Squares of differential operators for a position-dependent mass

(a) On the line, with p = −i d/dx, let H = (1/2)px²p + p² + 3x⁴ + 4x. Enclose E₀, the infimum of ⟨H⟩.
(b) As in (a), with H = 3px²p + p² + 3x⁴ + 4x.
(c) As in (a), with H = 4px²p + p² + 3x⁴ + 4x.

Bounds are rounded outwards (lower ones down, upper ones up). Gaps and percentages come from the rounded numbers as printed.

(a) H is real, so take ψ real. Products are reduced by parts: ∫fψψ′ = −½∫f′ψ².

The squares
  3‖x²ψ − (2/5)ψ′ − (1/3)ψ‖² = ⟨(12/25)p² + 3x⁴ − 2x² + (12/5)x + 1/3⟩
  (1/2)‖xψ′‖² = ⟨(1/2)px²p⟩
  (13/25)‖ψ′ + (25/13)xψ + (10/13)ψ‖² = ⟨(13/25)p² + (25/13)x² + (20/13)x − 9/13⟩
  (1/13)‖xψ + (2/5)ψ‖² = ⟨(1/13)x² + (4/65)x + 4/325⟩
add up to ⟨H − 26/75⟩, so E₀ ≥ 26/75 > 0.346.

Mixing xψ′ into the squares does better:
  3‖x²ψ + (7/18)xψ′ − (1/6)ψ′ − (1/6)ψ‖² = ⟨(49/108)px²p − (7/18)pxp + (1/12)p² + 3x⁴ − (9/2)x² + x + 5/18⟩
  (5/108)‖xψ′ + (21/5)ψ′ + 9xψ + (87/25)ψ‖² = ⟨(5/108)px²p + (7/18)pxp + (49/60)p² + (15/4)x² + (31/15)x − 6077/4500⟩
  (1/10)‖ψ′ + (5/2)xψ + (47/30)ψ‖² = ⟨(1/10)p² + (5/8)x² + (47/60)x − 41/9000⟩
  (1/8)‖xψ + (3/5)ψ‖² = ⟨(1/8)x² + (3/20)x + 9/200⟩
These add up to ⟨H − 929/900⟩, so E₀ ≥ 929/900 > 1.032.

The state e^(−7(x + 1/3)²/6) has ⟨px²p⟩ = 95/108, ⟨p²⟩ = 7/6, ⟨x⁴⟩ = 4651/15876 and ⟨x⟩ = −1/3, so E₀ ≤ 95/216 + 7/6 + 4651/5292 − 4/3 = 12193/10584 < 1.153.

So 1.032 ≤ E₀ ≤ 1.153, a gap of 4.1% of the height above the least value of H's Weyl symbol (2.95). Numerically (uncertified) E₀ ≈ 1.1213. On the same scale the lower bounds 0.346 and 1.032 miss it by 26% and 3.0%, and the upper by 1.1%.

(b) The squares
  3‖x²ψ − (2/5)ψ′ − (1/3)ψ‖² = ⟨(12/25)p² + 3x⁴ − 2x² + (12/5)x + 1/3⟩
  3‖xψ′‖² = ⟨3px²p⟩
  (13/25)‖ψ′ + (25/13)xψ + (10/13)ψ‖² = ⟨(13/25)p² + (25/13)x² + (20/13)x − 9/13⟩
  (1/13)‖xψ + (2/5)ψ‖² = ⟨(1/13)x² + (4/65)x + 4/325⟩
add up to ⟨H − 26/75⟩, so E₀ ≥ 26/75 > 0.34.

Mixing xψ′ into the squares does better:
  3‖x²ψ + (35/36)xψ′ + (1/36)ψ′ + (1/4)ψ‖² = ⟨(1225/432)px²p + (35/216)pxp + (1/432)p² + 3x⁴ − (29/4)x² − (1/6)x − 13/24⟩
  (71/432)‖xψ′ − (35/71)ψ′ − (144/71)xψ − (27/71)ψ‖² = ⟨(71/432)px²p − (35/216)pxp + (1225/30672)p² + (48/71)x² + (196/213)x − 133/1704⟩
  (68/71)‖ψ′ + (533/204)xψ + (131/204)ψ‖² = ⟨(68/71)p² + (284089/43452)x² + (69823/21726)x − 91571/43452⟩
  (11/306)‖xψ + (5/11)ψ‖² = ⟨(11/306)x² + (5/153)x + 25/3366⟩
These add up to ⟨H − 359/132⟩, so E₀ ≥ 359/132 > 2.71.

The state e^(−(x + 1/4)²) has ⟨px²p⟩ = 13/16, ⟨p²⟩ = 1, ⟨x⁴⟩ = 73/256 and ⟨x⟩ = −1/4, so E₀ ≤ 39/16 + 1 + 219/256 − 1 = 843/256 < 3.30.

So 2.71 ≤ E₀ ≤ 3.30, a gap of 16% of the height above the least value of H's Weyl symbol (3.69). Numerically (uncertified) E₀ ≈ 3.106. On the same scale the lower bounds 0.34 and 2.71 miss it by 75% and 11%, and the upper by 5.3%.

(c) The squares
  3‖x²ψ − (2/5)ψ′ − (1/3)ψ‖² = ⟨(12/25)p² + 3x⁴ − 2x² + (12/5)x + 1/3⟩
  4‖xψ′‖² = ⟨4px²p⟩
  (13/25)‖ψ′ + (25/13)xψ + (10/13)ψ‖² = ⟨(13/25)p² + (25/13)x² + (20/13)x − 9/13⟩
  (1/13)‖xψ + (2/5)ψ‖² = ⟨(1/13)x² + (4/65)x + 4/325⟩
add up to ⟨H − 26/75⟩, so E₀ ≥ 26/75 > 0.34.

Mixing xψ′ into the squares does better:
  3‖x²ψ + (9/8)xψ′ + (1/12)ψ′ + (3/8)ψ‖² = ⟨(243/64)px²p + (9/16)pxp + (1/48)p² + 3x⁴ − (63/8)x² − (1/2)x − 27/32⟩
  (13/64)‖xψ′ − (18/13)ψ′ − (48/13)xψ − (9/13)ψ‖² = ⟨(13/64)px²p − (9/16)pxp + (81/208)p² + (36/13)x² + (33/13)x − 333/416⟩
  (23/39)‖ψ′ + (267/92)xψ + (105/184)ψ‖² = ⟨(23/39)p² + (23763/4784)x² + (9345/4784)x − 29077/19136⟩
  (51/368)‖xψ + (1/34)ψ‖² = ⟨(51/368)x² + (3/368)x + 3/25024⟩
These add up to ⟨H − 1721/544⟩, so E₀ ≥ 1721/544 > 3.16.

The state e^(−(x + 1/4)²) has ⟨px²p⟩ = 13/16, ⟨p²⟩ = 1, ⟨x⁴⟩ = 73/256 and ⟨x⟩ = −1/4, so E₀ ≤ 13/4 + 1 + 219/256 − 1 = 1051/256 < 4.11.

So 3.16 ≤ E₀ ≤ 4.11, a gap of 25% of the height above the least value of H's Weyl symbol (3.86). Numerically (uncertified) E₀ ≈ 3.778. On the same scale the lower bounds 0.34 and 3.16 miss it by 89% and 16%, and the upper by 8.6%.